Free energy of the spin-½ Heisenberg ferromagnet in a field on the sodalite net at T = 5

The infinite sodalite net has sites A to F in each cell (x,y,z). The bonds are A–B, A–C, A–D(1,0,0), A–E(0,0,−1), B–C(0,1,0), B–D, B–F(0,0,−1), C–E, C–F(1,0,0), D–E(0,1,0), D–F, E–F and their translates, where a bare letter means cell 0. Each site has Pauli matrices σ = (X, Y, Z), and H is the sum of −σᵢ·σⱼ over bonds and −Zᵢ over sites. Bound f = −T ln tr e^(−H/T) per site.

Bounds are rounded outwards (lower ones down, upper ones up). Gaps and their scale Δ come from the printed numbers, and Δ is rounded up.

Cover the lattice with copies of a tile of N sites. The product of their Gibbs states gives Nf ≤ −T ln tr e^(−H_tile/T) + ⟨cut bonds⟩ (Gibbs–Bogoliubov). For a lower bound, put bonds related by H's symmetries in one class, and divide each coupling in the tile by the share of its class that the tiles keep. H is then the mean of that tiling's symmetric images, and as f is concave in H, Nf is at least the scaled tile's free energy.

The tile 1 = A, 2 = B, 3 = C, 4 = D, 5 = E, 6 = F has these levels, with Sᶻ = ΣZᵢ/2.
total spin 0: 4 − 2√13, 2 (×2), 6, 4 + 2√13
total spin 1: 1 − √17 (×2), −2, 4 − 2√5, 4 (×2), 1 + √17 (×2), 4 + 2√5
total spin 2: −4 (×2), 0 (×2), 2
total spin 3: −6
These are without the field, which adds −2 Sᶻ.
The trace is e^(12/5) + e^(2) + 3e^(8/5) + 3e^(6/5) + 2e^(1.02) + … ≈ 102.32, and the cut bonds add −0.4326, so f ≤ −3.9288. Scaling 1–2, 1–3, 2–4, 3–5, 4–6, 5–6 by 2 makes the trace e^(18/5) + e^(16/5) + e^(14/5) + 3e^(12/5) + 3e^(2) + … ≈ 216.11, so f ≥ −4.4799.

These are the bounds from the most compact tiles found, with times that leave out that search.
N | bonds kept | f ≥ | f ≤ | time
6 | 6 of 12 | −4.4799 | −3.9288 | 0.04 s
12 | 15 of 24 | −4.3799 | −3.9982 | 5 s

Now order the sites by z, then y, then x, then letter. Give each a shield, a few earlier sites, and let h be its bonds to earlier sites plus its field. By strong subadditivity, f is at least the mean over sites of ⟨h⟩ − T[S(site and shield) − S(shield)]. Each term alone is at least −T ln λmax(R), where R is e^(−h/T) traced over the site.
A has the earlier neighbour E(0,0,−1), and R has eigenvalues 2.071, 2.225. Its shield then grows by B(0,−1,0), F(0,0,−1), F(1,0,−1).
B has the earlier neighbours A, F(0,0,−1), and R has eigenvalues 2.040, 2.175, 2.331, 2.491. Its shield then grows by A(−1,0,0), E(0,1,−1).
C has the earlier neighbours A, B(0,−1,0), and R has eigenvalues 2.040, 2.175, 2.331, 2.491. Its shield then grows by D(0,−1,0), D(1,−1,0).
D has the earlier neighbours B, A(−1,0,0), and R has eigenvalues 2.040, 2.175, 2.331, 2.491. Its shield then grows by C(−1,0,0), C.
E has the earlier neighbours C, D(0,−1,0), and R has eigenvalues 2.040, 2.175, 2.331, 2.491. Its shield then grows by D, C(−1,0,0).
F has the earlier neighbours E, D, C(−1,0,0), and R has eigenvalues 2.071 (×2), 2.225 (×2), 2.354, 2.515, 2.681, 2.850. Its shield then grows by E(−1,0,0).
So −(5/6) ln(2.225 × 2.491 × 2.491 × 2.491 × 2.491 × 2.850) gives f ≥ −4.59. The Markov entropy decomposition instead minimizes that mean over density matrices that agree wherever their images under H's symmetries overlap, with shields grown to k sites. Its gap to the best tiling's f ≤ −3.9982 is given relative to Δ = 0.734, the most that the best lower bound lets f lie below −T ln 2.
k | unknown averages | f ≥ | gap/Δ | time
1 | 24 | −4.3372 | 46% | 0.4 s
2 | 30 | −4.2784 | 38% | 0.4 s
3 | 93 | −4.2119 | 29% | 1 s
4 | 413 | −4.1994 | 27% | 5 s

These are some uncertified averages in the density matrices that attain those bounds, with a dash where none of them holds the sites.
average | k = 1 | k = 2 | k = 4
⟨XX⟩ on A, B | 0.185 | 0.172 | 0.141
⟨ZZ⟩ on A, B | 0.287 | 0.285 | 0.278
⟨Z⟩ on A | 0.358 | 0.374 | 0.400
⟨ZZ⟩ on A, B(0,−1,0) | 0.382 | 0.273 | 0.200
⟨ZZ⟩ on E(0,0,−1), B(0,−1,0) | – | 0.377 | 0.183
⟨ZZ⟩ on A, F(0,0,−1) | 0.381 | 0.387 | 0.210

With translations as the only lattice symmetry, k = 3 gives −4.2292. For comparison, the high-temperature series −T ln 2 − (7/2)T⁻¹ + (13/12)T⁻³ is no bound. It is set beside the bounds on f here.
T | k = 3 ≥ | tiles ≤ | series
20 | −14.040 | −13.983 | −14.038
10 | −7.289 | −7.179 | −7.280
5 | −4.212 | −3.998 | −4.157
5/2 | −3.205 | −2.926 | −3.064
5/4 | −3.030 | −2.918 | −3.112